Delsarte–Yudin bounds for 18 pure states on ℂP² with the logarithmic repulsion −ln r

N = 18 pure states of a system with 3 levels act as classical particles. Unit vectors x and y have the distance r = √(1 − |⟨x,y⟩|²). The energy E sums −ln r over all 153 pairs, and E₀ is its minimum.

Bounds are rounded outwards (lower ones down, upper ones up). Gaps come from the printed bounds.

With t = |⟨x,y⟩|², a pair has f(t) = −½ ln(1 − t). The zonal polynomials of ℂP² are P₁ = (3t − 1)/2, P₂ = (10t² − 8t + 1)/3, P₃ = (35t³ − 45t² + 15t − 1)/4, P₄ = (126t⁴ − 224t³ + 126t² − 24t + 1)/5, … By the addition theorem, each structure factor S_k = 1 + (1/9) Σ_pairs P_k(t) is a sum of squares. For h = Σ c_k P_k,
E = 162 c₀ − 9 h(1) + Σ_pairs (f − h) + 9 Σ_(k≥1) c_k S_k,
so E₀ ≥ 162 c₀ − 9 h(1) if h ≤ f and c₁, c₂, … ≥ 0.

Where should h touch f? The uniform moments are ⟨t^j⟩ = 1/3, 1/6, 1/10, … If S₁ to S_m vanished, a particle's 17 partners would have Σ t^j = 18⟨t^j⟩ − 1 = 5, 2, 4/5, … up to j = m. Rule m, the Gauss or Radau quadrature for these sums, puts w partners at each root t of a polynomial. As f's derivatives are nonnegative, its Hermite interpolant there is an h ≤ f. Each has c_k ≥ 0, and proves E₀ ≥ 9 Σ w f. The last column is the rule's own 1 + Σ w P_(m+1)(t), which no real configuration can make negative. All entries are calculated from the unrounded t and w.
m | polynomial | t (w) | f(t) | lower bound | S_(m+1)
1 | 17t − 5 | 5/17 (17) | 0.1742 | 26.64 | −1.8
2 | t(5t − 2) | 0 (4.5), 2/5 (12.5) | 0, 0.2554 | 28.733 | 0
The rule for m = 3 is the same. Rule 2 has S₄ = 3.0, S₅ = −0.14, S₆ = 1.1, S₇ = 0.87, S₈ = 1.7.

For an explicit h of degree 2, round the nodes to 0, 0.4, 0.4 (doubled where h is tangent). Calculated unrounded and shown to 5 decimals, f's divided differences are
order 0: 0, 0.25541, 0.25541
order 1: 0.63853, 0.83333
order 2: 0.487
h = 0.63853t + 0.487t(t − 0.4)
= 0.44373t + 0.487t²
= 0.22908 + 0.55556 P₁ + 0.1461 P₂.
Here f − h = t(t − 0.4)² f⁽³⁾(ξ)/6 ≥ 0, h(1) = 0.9307 and E₀ ≥ 28.73.

Rule 2 violates S₅ ≥ 0. Linear programs go further, with h ≤ f proved in interval arithmetic.
degree | k > 2 held at S_k ≈ 0 | nearest shells t (w) with w ≥ 0.01, uncertified | lower bound | next S_k ≤ −0.002 (k ≤ 14) | seconds
5 | 5 | 0.006 (4.63), 0.402 (12.37) | 28.7466 | – | 0.05

The best of 1000 numerical descents has, numerically, 6 kinds of site (3 + 3 + 3 + 3 + 3 + 3), with t from 9×10⁻⁵ to 0.468. Its verified energy gives 28.7466 ≤ E₀ ≤ 28.8419. Random positions average 38.250, so the correlation energy (the amount that the upper bound saves) is 9.408. Relative to the correlation energy, the gap is 23% at degree 1, 1.2% at 2 and 1.0% at 5.

Of the remaining gap of 0.0953, Σ (f − h) supplies 65.1% (all shares are uncertified, and from unrounded values). Here the trial's pairs are assigned to the relaxed optimum's nearest shell in t:
r | partners, relaxed | partners, trial | share of gap
0.773 | 12.4 | 12.33 | 57.1%
0.997 | 4.63 | 4.67 | 8.0%
The S_k supply 34.9%. Forbidding P_k at degree 5 adds the last column to the relative gap. A 0 means zero within the solvers' tolerance.
k | c_k | relaxed S_k | trial S_k | share of gap | loss
1 | 0.551 | 0 | 1.5×10⁻⁶ | under 0.1% | 254%
2 | 0.144 | 0 | 0.0090 | 12.2% | 21%
3 | 0 | 0.035 | 0.20 | 0% | 0
4 | 0 | 2.9 | 2.6 | 0% | 0
5 | 0.0101 | 0 | 0.24 | 22.7% | 0.13%

No slack term can exceed the gap, so a ground state has every r ≥ 0.49 (by interval bounds on the last f − h; the trial's least is 0.729) and S₁ ≤ 0.0953/(9c₁) ≤ 0.020.